Counting the levels of a Coulomb-plus-logarithmic potential for bottom–charm mesons

In the continuum in three dimensions, H = −0.4∇² + V(r), in GeV and GeV⁻¹, for a reduced mass of 1.25, with V(r) = −0.3/r + 0.6 ln r. For E = 1.7, 1.5 and 1.3, limit the number N(ℓ) of levels below E with angular momentum ℓ, and the total Σ(2ℓ + 1)N(ℓ).

Limits and their constants are rounded outwards to the digits shown (lower ones down, upper ones up), before being turned into whole counts. The tables' limits and the percentages come from the printed numbers.

In t = ln r, N(ℓ) counts the levels of −d²/dt² − q below −λ², where λ = ℓ + ½ and q = r²(E − V)/0.4. At E = 1.7, q = 0.25r(3 + 17r − 6r ln r), which peaks at r ≈ 11 and vanishes at 17.5. As q ≤ 87.59 ≤ 9.5², only ℓ ≤ 8 can count (Hardy). Each nodal interval needs its own share of ∫q₊^p dt, where q₊ = max(q, 0) (Bargmann for p = 1, otherwise Glaser–Martin–Grosse–Thirring):
∫q₊ dt ≈ 121.34, times 1/2, gives N ≤ 60.67/λ
∫q₊² dt ≈ 7187.0, times 3/16, gives N ≤ 1348/λ³
∫q₊⁴ dt ≈ 3.8130×10⁷, times 945/8192, gives N ≤ 4399000/λ⁷
∫√q₊ dt ≈ 20.1376, times 2/π, gives N ≤ 12.82, as V is monotonic (Calogero–Cohn)
Solvable wells in t, with y ∝ r^b, give both limits. Morse's c + A(2y − y²) has ⌈(√A − √(λ² − c))/|b| − ½⌉ levels. Pöschl and Teller's c + Ay/(1 + y)² has ⌈(√(A + b²/4) − 2√(λ² − c))/b − ½⌉ levels. A negative count means none. Interval arithmetic proves:
(a) Aimed at ℓ = 6, y = (r/9.9)^(5/4) allows q ≥ −17.63 + 100(2y − y²), so N ≥ ⌈7.500 − 4√(λ² + 17.63)/5⌉.
(b) Aimed at ℓ = 0, y = (r/11)^(3/2) allows q ≥ 81(2y − y²), so N ≥ ⌈5.500 − 2λ/3⌉.
(c) Aimed at ℓ = 6, y = (r/9.4)⁴ allows q ≤ 30.64 + 280y/(1 + y)², so N ≤ ⌈3.714 − √(λ² − 30.64)/2⌉ for λ² > 30.64.
(d) Aimed at ℓ = 0, y = r/11 allows q ≤ 89(2y − y²), so N ≤ ⌈8.934 − λ⌉.
The table has the three integral limits that depend on λ, which are to be rounded down, and the lettered ones, which are to be rounded up. Then come the range that all the limits prove, Calogero and Cohn's included, and the true N from a validated node count.
ℓ | p=1 | p=2 | p=4 | (a) | (b) | (c) | (d) | proved | N
0 | 121.4 | 10800 | 564000000 | 4.11 | 5.16 | none | 8.44 | 6–9 | 6
1 | 40.5 | 400 | 258000 | 3.93 | 4.50 | none | 7.44 | 5–8 | 5
2 | 24.3 | 86.3 | 7210 | 3.59 | 3.83 | none | 6.44 | 4–7 | 5
3 | 17.4 | 31.5 | 684 | 3.12 | 3.16 | none | 5.44 | 4–6 | 4
4 | 13.5 | 14.8 | 118 | 2.57 | 2.50 | none | 4.44 | 3–5 | 3
5 | 11.1 | 8.11 | 28.9 | 1.96 | 1.83 | none | 3.44 | 2–4 | 3
6 | 9.34 | 4.91 | 8.98 | 1.30 | 1.16 | 2.02 | 2.44 | 2–3 | 2
7 | 8.09 | 3.20 | 3.30 | 0.62 | 0.50 | 1.19 | 1.44 | 1–2 | 1
8 | 7.14 | 2.20 | 1.38 | −0.09 | −0.17 | 0.49 | 0.44 | 0–1 | 1
The total, 192, is bracketed by 6 + 15 + 20 + 28 + 27 + 22 + 26 + 15 = 159 and 9 + 24 + 35 + 42 + 45 + 44 + 39 + 30 + 17 = 285. For ℓ ≤ 8, Bargmann alone allows 1074, and all the integrals 502. Numerically, as λ rises from ½, N drops at λ ≈ 1.33, 2.86, 4.35, 5.81, 7.24 and 8.66. These have Σλ ≈ 30.25 and Σλ³ ≈ 1333, which are 50% and 99% of their Lieb–Thirring limits, 60.67 and 1348.

At E = 1.5, q = 0.75r(1 + 5r − 2r ln r), which peaks at r ≈ 7.6 and vanishes at 12.7. As q ≤ 46.59 ≤ 7.5², only ℓ ≤ 6 can count. The integrals are about 64.977, 2043.6, 3065400 and 14.859, so N ≤ 32.49/λ, 383.2/λ³, 353700/λ⁷ and 9.46.
(a) Aimed at ℓ = 0, y = (r/7.6)^(3/2) allows q ≥ 46(2y − y²), so N ≥ ⌈4.021 − 2λ/3⌉.
(b) Aimed at ℓ = 4, y = (r/6.9)³ allows q ≤ 10.25 + 156y/(1 + y)², so N ≤ ⌈3.694 − 2√(λ² − 10.25)/3⌉ for λ² > 10.25.
(c) Aimed at ℓ = 0, y = r/7.6 allows q ≤ 47(2y − y²), so N ≤ ⌈6.356 − λ⌉.
ℓ | p=1 | p=2 | p=4 | (a) | (b) | (c) | proved | N
0 | 64.98 | 3070 | 45300000 | 3.68 | none | 5.86 | 4–6 | 4
1 | 21.7 | 114 | 20800 | 3.02 | none | 4.86 | 4–5 | 4
2 | 12.996 | 24.6 | 580 | 2.35 | none | 3.86 | 3–4 | 3
3 | 9.29 | 8.94 | 54.98 | 1.68 | 2.76 | 2.86 | 2–3 | 2
4 | 7.22 | 4.21 | 9.47 | 1.02 | 1.59 | 1.86 | 2 | 2
5 | 5.91 | 2.31 | 2.33 | 0.35 | 0.72 | 0.86 | 1 | 1
6 | 4.999 | 1.40 | 0.73 | −0.32 | −0.07 | −0.14 | 0 | 0
The total, 74, is bracketed by 4 + 12 + 15 + 14 + 18 + 11 = 74 and 6 + 15 + 20 + 21 + 18 + 11 = 91.

At E = 1.3, q = 0.25r(3 + 13r − 6r ln r), which peaks at r ≈ 5.5 and vanishes at 9.22. As q ≤ 25.09 ≤ 5.5², only ℓ ≤ 4 can count. The integrals are about 35.305, 596.78, 259430 and 11.062, so N ≤ 17.66/λ, 111.9/λ³, 29930/λ⁷ and 7.05.
(a) Aimed at ℓ = 3, y = (r/5.5)^(5/4) allows q ≥ −6.96 + 32(2y − y²), so N ≥ ⌈4.025 − 4√(λ² + 6.96)/5⌉.
(b) Aimed at ℓ = 0, y = (r/5.5)^(3/2) allows q ≥ 25(2y − y²), so N ≥ ⌈17/6 − 2λ/3⌉.
(c) Aimed at ℓ = 3, y = (r/5)³ allows q ≤ 5.61 + 84y/(1 + y)², so N ≤ ⌈2.596 − 2√(λ² − 5.61)/3⌉ for λ² > 5.61.
(d) Aimed at ℓ = 0, y = r/5.1 allows q ≤ 26(2y − y²), so N ≤ ⌈4.600 − λ⌉.
ℓ | p=1 | p=2 | p=4 | (a) | (b) | (c) | (d) | proved | N
0 | 35.4 | 896 | 3840000 | 1.87 | 2.50 | none | 4.10 | 3–5 | 3
1 | 11.8 | 33.2 | 1760 | 1.59 | 1.83 | none | 3.10 | 2–4 | 2
2 | 7.07 | 7.17 | 49.1 | 1.11 | 1.16 | 2.07 | 2.10 | 2–3 | 2
3 | 5.05 | 2.61 | 4.66 | 0.51 | 0.50 | 0.88 | 1.10 | 1 | 1
4 | 3.93 | 1.23 | 0.81 | −0.15 | −0.17 | 0.05 | 0.10 | 0 | 0
The total, 26, is bracketed by 3 + 6 + 10 + 7 = 26 and 5 + 12 + 15 + 7 = 39.